Three to six bosons of nucleon mass with an exponential force: energy bounds

N bosons of nucleon mass move in the three-dimensional continuum at zero total momentum, with H = Σpᵢ²/2m + Σv(rᵢⱼ) and
v(r) = −60 exp(−r).
Energies are in MeV and lengths in fm, with ħ²/m = 41.47. N = 3 and 4 model the triton and ⁴He, whose spin and isospin allow a symmetric function of space; N = 5 and 6 are not nuclei. Bound the ground-state energy E for N = 3 to 6, and decide which clusters are stable.

Bounds and ranges are rounded outwards (lower ends down, upper ends up), with pair levels rounded down, and ⟨h⟩ and its terms up. Percentages come from the printed numbers, and those after ≤ are rounded up.

Pair bounds. E is at least the number of pairs times the lowest level of h = −a∇² + v. Dropping each pair's overall motion gives a = 41.47/(N − 1); the Hall–Post identity Σ(pᵢ − pⱼ)² = NΣpᵢ² − (Σpᵢ)² drops nothing and gives a = 82.94/N. From above, exp(−Σrᵢⱼ²/2Ns) gives each pair ⟨h⟩ = 3a/4s + ⟨v⟩. Percentages are gaps to the best upper bound, relative to its size.

N = 3. With a = 20.735, E ≥ 3 × (−2.438) = −7.314 (279%); with a ≈ 27.65, E ≥ 3 × (−0.914) = −2.742 (42%, 0.02 s). No s was found that makes ⟨h⟩ negative.

N = 4. With a ≈ 13.82, E ≥ 6 × (−5.41) = −32.46 (164%); with a = 20.735, E ≥ 6 × (−2.44) = −14.64 (19%, 0.01 s). At s = 2.36, E ≤ 6 × (6.590 − 8.126) = −9.216; a function of Σrᵢⱼ² reaches −11.288.

N = 5. With a ≈ 10.37, E ≥ 10 × (−7.91) = −79.10 (123%); with a = 16.588, E ≥ 10 × (−3.98) = −39.80 (12%, 0.02 s). At s = 1.59, E ≤ 10 × (7.825 − 10.980) = −31.550; a function of Σrᵢⱼ² reaches −33.969.

N = 6. With a = 8.294, E ≥ 15 × (−9.98) = −149.70 (100%); with a ≈ 13.82, E ≥ 15 × (−5.41) = −81.15 (8.6%, 0.01 s). At s = 1.21, E ≤ 15 × (8.569 − 13.225) = −69.840; a function of Σrᵢⱼ² reaches −72.558.

Upper bounds from sums of K Gaussians exp(−Σcᵢⱼrᵢⱼ²), symmetrized as needed:
system | K | E ≤ | gap to the best lower bound | time
N = 3 | 4 | −1.907 | 43% | 0.1 s
N = 3 | 12 | −1.930 | 42% | 0.4 s
N = 3 | 32 | −1.930 | 42% | 3.1 s
N = 4 | 1 | −9.22 | 44% | 0.02 s
N = 4 | 4 | −12.27 | 19% | 0.3 s
N = 4 | 10 | −12.29 | 19% | 1.5 s
N = 4 | 24 | −12.29 | 19% | 11 s
N = 5 | 1 | −31.55 | 23% | 0.04 s
N = 5 | 2 | −35.45 | 12% | 0.7 s
N = 5 | 6 | −35.54 | 12% | 6.1 s
N = 5 | 14 | −35.55 | 12% | 26 s
N = 6 | 1 | −69.86 | 15% | 0.3 s
N = 6 | 2 | −74.68 | 8.7% | 8.3 s
N = 6 | 4 | −74.75 | 8.6% | 35 s
N = 6 | 7 | −74.75 | 8.6% | 103 s
Bases with ⟨H⟩ ≥ 0 are left out. Temple's inequality is not used, as it needs ⟨H²⟩, which for this potential and these states was not available in closed form.

Uncertified moments, in h's lowest level / in the last trial state:
N | ⟨T⟩ | rms r | R: probability of r < R
3 | 12.64 / 12.43 | 5.104 / 4.712 | 1.4: 0.104 / 0.090; 3.5: 0.506 / 0.503; 9.8: 0.949 / 0.969
4 | 37.65 / 38.47 | 3.189 / 2.910 | 1: 0.097 / 0.083; 2.4: 0.509 / 0.511; 5.9: 0.950 / 0.978
5 | 74.64 / 76.67 | 2.496 / 2.306 | 0.85: 0.100 / 0.085; 1.9: 0.491 / 0.488; 4.5: 0.949 / 0.978
6 | 123.2 / 126.6 | 2.121 / 1.980 | 0.75: 0.101 / 0.085; 1.7: 0.513 / 0.510; 3.8: 0.951 / 0.978
Dividing ⟨h⟩'s excess by h's even-parity gap bounds the chance that a pair is outside that level: (−0.6433 + 0.914)/0.914 ≤ 30% for N = 3, (−2.048 + 2.44)/2.44 ≤ 17% for N = 4, (−3.555 + 3.98)/3.98 ≤ 11% for N = 5 and (−4.983 + 5.41)/5.41 ≤ 7.9% for N = 6.

Results. Two particles have energy in [−0.0000032108, −0.0000032107] MeV. For N = 3, −2.742 ≤ E ≤ −1.930: it is 1.92 to 2.75 MeV below its lowest break-up threshold. For N = 4, −14.64 ≤ E ≤ −12.29: it is 9.5 to 12.8 MeV below its lowest break-up threshold. For N = 5, −39.80 ≤ E ≤ −35.55: it is 20.9 to 27.6 MeV below its lowest break-up threshold. For N = 6, −81.15 ≤ E ≤ −74.75: it is 34 to 46 MeV below its lowest break-up threshold.